Testing eight moments of four fermion modes

The c are fermion operators, and n = c†c. Does any state have these means?
  (a) ⟨n₂⟩ = 0.6, ⟨n₃⟩ = 0.8, ⟨n₁n₂⟩ = 0.1, ⟨n₃n₄⟩ = 0, ⟨c†₁c₂⟩ = −0.2, ⟨c†₃c₄⟩ = 0.4, ⟨n₃c†₁c₂⟩ = −0.4, ⟨c†₁c†₃c₄c₂⟩ = −0.2
  (b) ⟨n₂⟩ = 0.68, ⟨n₃⟩ = 0.42, ⟨n₁n₂⟩ = 0.36, ⟨n₃n₄⟩ = 0, ⟨c†₁c₂⟩ = −0.5, ⟨c†₃c₄⟩ = 0.1, ⟨n₃c†₁c₂⟩ = −0.34, ⟨c†₁c†₃c₄c₂⟩ = −0.16
  (c) ⟨n₂⟩ = 0.2, ⟨n₃⟩ = 0.16, ⟨n₁n₂⟩ = 0.04, ⟨n₃n₄⟩ = 0, ⟨c†₁c₂⟩ = −0.32, ⟨c†₃c₄⟩ = −0.32, ⟨n₃c†₁c₂⟩ = 0, ⟨c†₁c†₃c₄c₂⟩ = 0.06
  (d) ⟨n₂⟩ = 0.65, ⟨n₃⟩ = 0.95, ⟨n₁n₂⟩ = 0.2, ⟨n₃n₄⟩ = 0.05, ⟨c†₁c₂⟩ = 0.45, ⟨c†₃c₄⟩ = −0.05, ⟨n₃c†₁c₂⟩ = 0.25, ⟨c†₁c†₃c₄c₂⟩ = −0.2

(a) For A = x₁ + x₂·c†₁c₂ + x₃·n₃ + x₄·c†₄c₃ with real x, every state has ⟨A†A⟩ = xᵀMx ≥ 0 (the G condition). Here Mᵢⱼ is the real part of ⟨Oᵢ†Oⱼ⟩, for the operators O in A. The given means are real, so the adjoint of each operator has the same mean:
  M₁₁ = 1; M₁₂ = ⟨c†₁c₂⟩; M₁₃ = ⟨n₃⟩; M₁₄ = ⟨c†₃c₄⟩
  M₂₂ = ⟨n₂⟩ − ⟨n₁n₂⟩; M₂₃ = ⟨n₃c†₁c₂⟩; M₂₄ = ⟨c†₁c†₃c₄c₂⟩
  M₃₃ = ⟨n₃⟩; M₃₄ = 0
  M₄₄ = ⟨n₃⟩ − ⟨n₃n₄⟩
With the given numbers, M = [[1, −0.2, 0.8, 0.4], [−0.2, 0.5, −0.4, −0.2], [0.8, −0.4, 0.8, 0], [0.4, −0.2, 0, 0.8]]. No principal 2 × 2 minor is negative. Completing squares,
  10xᵀMx = 2(2x₁ − x₂ + 2x₃)² + 2(x₁ + x₂ + 2x₄)² + (x₂ − 6x₄)² − 36x₄².

The squared forms are independent, so a negative coefficient makes xᵀMx negative for some x, and no state has these means. For example, A = 1 − 2n₃ − c†₁c₂ − c†₄c₃ demands 1 + ⟨n₂⟩ + ⟨n₃⟩ − 2⟨c†₁c₂⟩ − 2⟨c†₃c₄⟩ − ⟨n₁n₂⟩ − ⟨n₃n₄⟩ + 4⟨n₃c†₁c₂⟩ + 2⟨c†₁c†₃c₄c₂⟩ ≥ 0, but 1 + 0.6 + 0.8 − 2·(−0.2) − 2·0.4 − 0.1 + 4·(−0.4) + 2·(−0.2) = −0.1.

(b) With the given numbers, M = [[1, −0.5, 0.42, 0.1], [−0.5, 0.32, −0.34, −0.16], [0.42, −0.34, 0.42, 0], [0.1, −0.16, 0, 0.42]]. Completing squares,
  50xᵀMx = (1/21)(21x₁ − 17x₂ + 21x₃)² + (1/21)(5x₁ − 8x₂ + 21x₄)² + (8/1533)(73x₁ − 16x₂)² − (3289/1533)x₂².

No state has these means: A = 1 + 2n₃ + 3c†₁c₂ + c†₄c₃ demands 1 + 9⟨n₂⟩ + 9⟨n₃⟩ + 6⟨c†₁c₂⟩ + 2⟨c†₃c₄⟩ − 9⟨n₁n₂⟩ − ⟨n₃n₄⟩ + 12⟨n₃c†₁c₂⟩ + 6⟨c†₁c†₃c₄c₂⟩ ≥ 0, but 1 + 9·0.68 + 9·0.42 + 6·(−0.5) + 2·0.1 − 9·0.36 + 12·(−0.34) + 6·(−0.16) = −0.18.

(c) With the given numbers, M = [[1, −0.32, 0.16, −0.32], [−0.32, 0.16, 0, 0.06], [0.16, 0, 0.16, 0], [−0.32, 0.06, 0, 0.16]]. Completing squares,
  50xᵀMx = 8(x₁ + x₃)² + (1/8)(−16x₁ + 8x₂ + 3x₄)² + 10(x₁ − x₄)² − (25/8)x₄².

No state has these means: A = 1 − n₃ + 2c†₁c₂ + c†₄c₃ demands 1 + 4⟨n₂⟩ + 4⟨c†₁c₂⟩ + 2⟨c†₃c₄⟩ − 4⟨n₁n₂⟩ − ⟨n₃n₄⟩ − 4⟨n₃c†₁c₂⟩ + 4⟨c†₁c†₃c₄c₂⟩ ≥ 0, but 1 + 4·0.2 + 4·(−0.32) + 2·(−0.32) − 4·0.04 + 4·0.06 = −0.04.

(d) With the given numbers, M = [[1, 0.45, 0.95, −0.05], [0.45, 0.45, 0.25, −0.2], [0.95, 0.25, 0.95, 0], [−0.05, −0.2, 0, 0.9]]. Completing squares,
  20xᵀMx = (1/18)(−x₁ − 4x₂ + 18x₄)² + (1/19)(19x₁ + 5x₂ + 19x₃)² + (17/18)(x₁ + 4x₂)² − (158/19)x₂².

No state has these means: A = 2 − 2n₃ − c†₁c₂ demands 4 + ⟨n₂⟩ − 4⟨n₃⟩ − 4⟨c†₁c₂⟩ − ⟨n₁n₂⟩ + 4⟨n₃c†₁c₂⟩ ≥ 0, but 4 + 0.65 − 4·0.95 − 4·0.45 − 0.2 + 4·0.25 = −0.15.